Band bottom of a square array of quantum dots with plane group p4mm

A particle in the infinite continuum has H = −∇²/(4π²) + V. The cell is spanned by perpendicular vectors of length 1. With centres in fractional coordinates, V = −0.6 in a disc of radius 0.4 centred at (1/2, 1/2); and V = 0 elsewhere. Bound its least energy E₀.

Bounds are rounded outwards (lower ones down, upper ones up), and each term in a sum's upper bound is rounded up. Percentage widths come from the printed numbers.

The discs fill f = π×0.4² ≈ 0.502655 of the cell. So ⟨V⟩ ≈ −0.301593, its variance is σ² ≈ 0.09000, and −0.6 ≤ E₀ ≤ −0.3015. Wave vectors are listed in the reciprocal basis, so exp(2πi G·r) is periodic for integers G = (h, j), and |G|² = h² + j². The ground state is periodic, and every wave but the constant has kinetic energy t = |G|² ≥ 1. Temple's bound is ⟨V⟩ − σ²/(1 − 0.6 − ⟨V⟩) ≥ −0.430. Capping all those t at 1 lowers H to 1 + V minus the projector on the constant. So E is a lower bound if 1 + V − E is positive, with harmonic mean at least 1. At E = −0.3845 that mean is 1/(0.502655/0.7845 + 0.497345/1.3845) ≈ 1.00004.

The Fourier coefficients are V(G) = V f F S, where F = 2J₁(x)/x at x = 2π|G| × radius, and S is the mean of exp(−2πi G·r) over the centres. Let w sum |V(G)|² over a set of equivalent G, so that by Parseval the w total σ². Off the constant, H ≥ t − 0.6, so by the Schur complement any E below 0.4 with Σ w/(t − 0.6 − E) ≤ ⟨V⟩ − E is a lower bound. Try E = −0.3796, with F and w calculated from unrounded values:

G | count | t | x | F | S | w | w/(t − 0.2204) ≤
(1, 0) | 4 | 1 | 2.51 | 0.393 | −1 | 0.056177 | 0.07206
(1, 1) | 4 | 2 | 3.55 | 0.064 | 1 | 0.001513 | 0.00086
(2, 0) | 4 | 4 | 5.03 | −0.131 | 1 | 0.006289 | 0.00167
(2, 1) | 8 | 5 | 5.62 | −0.118 | −1 | 0.01019 | 0.00214
(2, 2) | 4 | 8 | 7.11 | 0.008 | 1 | 2.21×10⁻⁵ | 0.00001
(3, 0) | 4 | 9 | 7.54 | 0.038 | −1 | 0.000538 | 0.00007
(3, 1) | 8 | 10 | 7.95 | 0.057 | 1 | 0.00237 | 0.00025
(3, 2) | 8 | 13 | 9.06 | 0.052 | −1 | 0.00200 | 0.00016

The remaining 0.0109, or 12% of σ², has t ≥ 16 and adds at most 0.00070. The total, 0.07792, is under ⟨V⟩ − E ≥ 0.07800, so E₀ ≥ −0.3796, which beats −0.3845.

In real space, cut out a disc of radius 0.5 around each dot, with a free (Neumann) wall, which can only lower the energy. These don't overlap, and H ≥ 0 between them. At E = −0.4143 the radial solution J₀(qr) has q ≈ 2.708, no node, and u′/u ≈ −1.73 at r = 0.4. The outer solution, with decay rate 4.044 and no slope at the wall, has the lower value −1.74 there. Joined, they make a positive u with Hu ≥ Eu, so E₀ ≥ −0.4143, which is no better than −0.3796.

Now keep all waves below t = Λ, and write [g] for a function's matrix in them. Schur's bound subtracts ([V²] − [V]²)/(Λ − 0.6 − E) from [V]. Capping the kinetic energy at Λ replaces [V] by [1/(Λ + V − E)]⁻¹ − Λ + E, since a positive g is at least [1/g]⁻¹. Either way, E is a lower bound if t plus that matrix has no eigenvalue below E.

waves | Λ | Ritz (upper) | Schur | capped | width/(⟨V⟩ − E₀) | time
1 | 1 | −0.301 | −0.413 | −0.385 | 142% | 2 ms
9 | 4 | −0.3575 | −0.3644 | −0.3640 | 11% | 2 ms
21 | 8 | −0.3602 | −0.3620 | −0.3619 | 2.9% | 3 ms
69 | 25 | −0.36062 | −0.36097 | −0.36097 | 0.59% | 7 ms
193 | 64 | −0.360723 | −0.360803 | −0.360802 | 0.13% | 46 ms
593 | 193 | −0.360745 | −0.360761 | −0.360761 | 0.027% | 0.6 s

So −0.360761 ≤ E₀ ≤ −0.360745. From 69 waves on, the width falls about as Λ^−1.5. The Ritz state has kinetic energy 0.055, and 69% of its weight in the discs, which fill 50%.

Second-order perturbation theory has Σw/t ≈ 0.05618 + 0.00076 + 0.00157 + 0.00204 + 3×10⁻⁶ + 0.00006 + 0.00024 + 0.00015, plus at most 0.00069. Its energy, in [−0.3633, −0.3625], is provably too low.

At other strengths:

V scaled by | ⟨V⟩ | capped, one wave | E₀ from 193 waves
−1 | 0.3016 | 0.2182 | [0.24362, 0.24372]
0.25 | −0.0754 | −0.0810 | [−0.07923, −0.07922]
1 | −0.3016 | −0.3845 | [−0.360802, −0.360723]
4 | −1.2064 | −2.0025 | [−1.87358, −1.87295]